Weighted clusters for the SU(4) Heisenberg model on the frustrated bilayer honeycomb lattice, J = (1, 1, 1)

SU(4) spins, each with four colours, sit on the infinite frustrated bilayer honeycomb lattice. Its 2D cell has four sites (A1 to A4), and A4(−1,0) is A4 shifted by (−1,0) cells. Each cell's 14 bonds form three symmetry classes:
class 1, J₁ = 1: A1–A4, A1–A4(−1,0), A1–A4(0,−1), A2–A3, A2–A3(1,0), A2–A3(0,1) (in a layer, making separate nets)
class 2, J₂ = 1: A1–A3, A2–A4 (rungs, making dimers)
class 3, J₃ = 1: A1–A2, A1–A2(−1,0), A1–A2(0,−1), A3–A4, A3–A4(−1,0), A3–A4(0,−1) (diagonals between the layers, making separate nets)
H = Σ J Pᵢⱼ counts each bond once. Pᵢⱼ swaps two sites' colours. Bound the ground-state energy per site, e.

Bounds are rounded outwards (lower ones down, upper ones up), and a tiny safety margin can shift even round values. Gaps and percentages come from the printed numbers.

Let p₁, p₂, p₃ be the means of ⟨P⟩ over each class. Then e = 1.5 p₁ + 0.5 p₂ + 1.5 p₃. The contents of Young diagrams with at most four rows show 3p₁ + p₂ + 3p₃ ≥ −3 on a seven-arm star (A1, A2, A3, A4, A2(−1,0), A2(0,−1), A4(−1,0), A4(0,−1)). Multiplying by 0.5 gives e ≥ −1.5000.

Any state bounds e from above. These repeat a unit along the given cell vectors, perhaps with commuting or disjoint gates on top, so that interval arithmetic can evaluate them on the infinite lattice.
optimized unit | repeated by | e ≤
four unentangled spins | (1,0) (0,1) | 10⁻⁶
two 8-site clusters | (2,−2) (1,1) | −1.0364
two 8-site clusters joined by eight 2-site gates | (2,−2) (1,1) | −1.0364

For Anderson's cluster bound, spread one cell's total couplings, 6 for p₁, 2 for p₂ and 6 for p₃, over the matching terms in a cluster, to make an operator W. Averaged over its symmetry copies, ⟨W⟩ = 4e in the ground state, so e ≥ λ/4 for its lowest eigenvalue λ. The weights can be tuned, and other terms added with weights that cancel over equivalent places, since neither changes that average. These are five of 29 clusters tried with tuned weights, each the best trade-off of bound and simplicity in its size range, except IV, picked as a weaker contrast:
I, A1 with four of its seven neighbours: A1, A3, A4, A4(−1,0), A4(0,−1)
II, A1 with six of its seven neighbours: A1, A4, A3, A4(−1,0), A4(0,−1), A2(−1,0), A2(0,−1)
III, a class-2 bond with its six neighbours: A1, A3, A2, A4, A2(−1,0), A2(0,−1), A4(−1,0), A4(0,−1)
IV, a class-3 bond with six of its ten neighbours: A1, A2, A3, A4, A1(1,0), A1(0,1), A2(−1,0), A2(0,−1)
V, A1 with its seven neighbours and two further sites: A1, A4, A3, A2, A4(−1,0), A4(0,−1), A2(−1,0), A2(0,−1), A1(1,−1), A1(−1,1)

The table has certified lower bounds on e, with the number of free weights in brackets. The gap is from a row's best bound to the best trial state's energy, relative to 1.9114, that state's depth below the infinite-temperature energy 0.875.
cluster | sites | bonds by class | equal weights | tuned weights | added pair terms | added three-site terms | gap | seconds
I | 5 | 3+1+3 | −2.5001 | none free | none free | none free | 77% | <0.1
II | 7 | 5+3+5 | −1.7001 | −1.6885 (5) | −1.6822 (8) | −1.5801 (22) | 28% | 1
III | 8 | 6+4+6 | −1.7501 | −1.5001 (1) | none free | −1.5001 (2) | 24% | 0.8
IV | 8 | 6+2+6 | −2.3229 | −2.0001 (3) | −1.8462 (4) | −1.7903 (9) | 39% | 1
V | 10 | 8+4+8 | −1.8660 | −1.5001 (10) | −1.5001 (17) | not run | 24% | 3
On III, tuned weights close 35% of the gap from −1.7501, added pair terms none and added three-site terms none. The 7 sites of II beat the 8 of IV by 0.2102.

Number the sites of III from 1 to 8. Each row's terms share its weight evenly.
for | terms | equal weight | mean in a ground state of that W | tuned weight
p₁ | 1–4, 1–7, 1–8, 2–3, 2–5, 2–6 | 6 | −0.500 | 6
p₂ | 1–2 | 0.5 | 1.000 | 2
p₂ | 3–4, 5–7, 6–8 | 1.5 | −1.000 | 0
p₃ | 1–3, 1–5, 1–6, 2–4, 2–7, 2–8 | 6 | −0.500 | 6
Equal weights let p₂ be −1.000 on 3–4 but 1.000 on the equivalent 1–2. Tuning gives these two terms the weights 0 and 2.0, and both means become −1.000 in a mixture of the tuned W's lowest states. For the Young diagrams [3,3,1,1], [4,2,1,1], [5,1,1,1], [3,2,2,1], [2,2,2,2], W's lowest levels are −6.0000, −6.0000, −6.0000, −5.0000, −4.0000, and no other sector goes below the least of them. With these rounded weights, interval Cholesky factorization proves W ≥ −6.0001, so e ≥ −1.5001.

No cluster here improves on the −1.5000 worked out above. So −1.5000 ≤ e ≤ −1.0364, which is 1.0364 to 1.5000 below the unentangled state's 0.
uncertified mean | optimum of cluster III | best trial state | difference × coefficient in e
p₁ | −0.3333 | −0.1788 | 0.2318
p₂ | −1.0000 | −1.0000 | 0.0000
p₃ | −0.3333 | −0.1788 | 0.2318
The last column adds up to 0.4636, which differs from cluster III's gap of 0.4637 owing to rounding.

Retuning cluster III, without added terms, at other values of J₃ gives these bounds, beside its uncertified means:
J₃ | e ≥ | p₁ | p₂ | p₃
0.25 | −1.3413 | −0.94 | −0.08 | 0.30
0.5 | −1.2765 | −0.41 | −0.94 | −0.25
0.75 | −1.3805 | −0.36 | −0.99 | −0.30
1.25 | −1.6302 | −0.30 | −0.99 | −0.36
1.5 | −1.7730 | −0.26 | −0.96 | −0.40
2 | −2.5001 | 0.25 | 0.25 | −1.00
Used as a trial state at another J₃, the original ground state has energy e + (1.5 p₃)(J₃ − 1), which can't be below that row's bound. Since e ≤ −1.0364, J₃ = 2 gives p₃ ≥ (−2.5001 + 1.0364)/1.5 ≥ −0.976 and J₃ = 0.25 gives p₃ ≤ (−1.3413 + 1.0364)/(−1.125) ≤ 0.272.